The mixture A₃B₂C₂ in a two-dimensional trap, with Gaussian forces

Three bosons A of mass 3, two bosons B of mass 1 and two bosons C of mass 1 move in ℝ², each with p²/2m + ½mx² (ħ = ω = 1). A pair at distance r has V = 0.2 exp(−r²) for AA, V = −0.4 exp(−r²) for AB, V = 0.2 exp(−r²) for AC, V = 0.2 exp(−r²) for BB, V = 0.8 exp(−r²) for BC and V = 0.2 exp(−r²) for CC. E is the ground-state energy.

Bounds, including those on the pairs' levels, are rounded outwards (lower ones down, upper ones up). The gap and percentages come from the printed numbers.

The total mass is 9 + 2 + 2 = 13. Post's identity makes H − 1 a sum of pair terms ½wp² + ½kr² + V, with k = mm′/13 and w = (m + m′)²/(13mm′). Bazley's projection certifies their levels.
pair | number | k | w | √(wk) | first order | level ≥
AA | 3 | 9/13 | 4/13 | 0.4615 | 0.4615 + 0.1200 | 0.5787
AB | 6 | 3/13 | 16/39 | 0.3077 | 0.3077 − 0.1714 | 0.1184
AC | 6 | 3/13 | 16/39 | 0.3077 | 0.3077 + 0.0857 | 0.3885
BB | 1 | 1/13 | 4/13 | 0.1538 | 0.1538 + 0.0667 | 0.2121
BC | 4 | 1/13 | 4/13 | 0.1538 | 0.1538 + 0.2667 | 0.3100
CC | 1 | 1/13 | 4/13 | 0.1538 | 0.1538 + 0.0667 | 0.2121
So E ≥ 1 + 3 × 0.5787 + 6 × 0.1184 + 6 × 0.3885 + 0.2121 + 4 × 0.3100 + 0.2121 = 7.4417.

The internal kinetic energy of A₃, B₂ and C₂ can be reshared, since any normalized mix of pᵢ − P/N, pⱼ − P′/N′ and two species' relative momentum is conjugate to r, with P and P′ their total momenta. A share s from N bosons of total mass M gives like pairs w = 4s/M, and n unlike pairs √w = Σ√(s(N − 1)²/Mn) + √((M + M′)²/13MM′n). A gives 0.588 (was 9/13) to AA, 0.291 (was 2/13) to AB and 0.121 (was 2/13) to AC; B gives 0.875 (was 9/13) to AB, 0.049 (was 2/13) to BB and 0.076 (was 2/13) to BC; C gives 0.72 (was 9/13) to AC, 0.15 (was 2/13) to BC and 0.13 (was 2/13) to CC (0.88 s to optimize).
pair | w, rounded down | √(wk) | first order | level ≥
AA | 0.588 × 4/9 ≥ 0.26133 | 0.4253 | 0.4253 + 0.1239 | 0.5462
AB | [√(0.291 × 2/27) + √(0.875 × 1/12) + √(121/1404)]² ≥ 0.50469 | 0.3413 | 0.3413 − 0.1614 | 0.1637
AC | [√(0.121 × 2/27) + √(0.72 × 1/12) + √(121/1404)]² ≥ 0.40092 | 0.3042 | 0.3042 + 0.0863 | 0.3855
BB | 0.049 × 2 ≥ 0.098000 | 0.08682 | 0.0868 + 0.0940 | 0.1629
BC | [√(0.076 × 1/8) + √(0.15 × 1/8) + √(1/13)]² ≥ 0.26188 | 0.1419 | 0.1419 + 0.2812 | 0.3002
CC | 0.13 × 2 ≥ 0.26000 | 0.1414 | 0.1414 + 0.0705 | 0.2024
Now E ≥ 1 + 3 × 0.5462 + 6 × 0.1637 + 6 × 0.3855 + 0.1629 + 4 × 0.3002 + 0.2024 = 7.4999.

From above take exp(−½Σar²), with a = 0.63 for AA, 0.31 for AB, 0.19 for AC, 0.062 for BB, 0.0051 for BC and 0.066 for CC. A pair has ⟨r²⟩ = R and ⟨exp(−r²)⟩ = (1 + R)^(−1), where R is its resistance in a network of conductances a. Modes within A have stiffness 3 × 0.63 + 2 × 0.31 + 2 × 0.19 = 2.89, within B have stiffness 3 × 0.31 + 2 × 0.062 + 2 × 0.0051 = 1.0642 and within C have stiffness 3 × 0.19 + 2 × 0.0051 + 2 × 0.066 = 0.7122. Energies are rounded up.
pair | R | (1/2)a(1/m + 1/m′) | (1/2)kR | ⟨V⟩ | all such pairs
AA | 2/2.89 ≈ 0.6920 | 0.2100 | 0.2396 | 0.1183 | 1.7037
AB | (2/3)/2.89 + (1/2)/1.0642 + 1/1.88004 ≈ 1.23242 | 0.2067 | 0.1423 | −0.1791 | 1.0194
AC | (2/3)/2.89 + (1/2)/0.7122 + 1/1.1602 ≈ 1.7947 | 0.1267 | 0.2071 | 0.0716 | 2.4324
BB | 2/1.0642 ≈ 1.879 | 0.0620 | 0.0723 | 0.0695 | 0.2038
BC | (1/2)/1.0642 + (1/2)/0.7122 + 1/0.7272 ≈ 2.547 | 0.0051 | 0.0980 | 0.2256 | 1.3148
CC | 2/0.7122 ≈ 2.8082 | 0.0660 | 0.1081 | 0.0526 | 0.2267
With the centre of mass, E ≤ 7.9008.

So 7.4999 ≤ E ≤ 7.9008. The gap 0.4009 is 14% of the trial state's Σ|⟨V⟩| = 2.88, and resharing closed 13% of Post's. Gaussians of the unrounded widths overshoot the reshared levels by totals of 0.0015 for AA, 0.0255 for AB, 0.0294 for AC, 0.0050 for BB, 0.2992 for BC and 0.0046 for CC, leaving 0.0357 for the trial state's extra kinetic energy and rounding. Repulsion wins, as E is above the free 7.

Changing only AB gives:
V for AB | A's share to AB | Post | reshared | upper
0.4 exp(−r²) | 0.11 | 9.488 | 9.493 | 9.792
−0.2 exp(−r²) | 0.236 | 8.035 | 8.061 | 8.419
−0.8 exp(−r²) | 0.4 | 6.122 | 6.282 | 6.762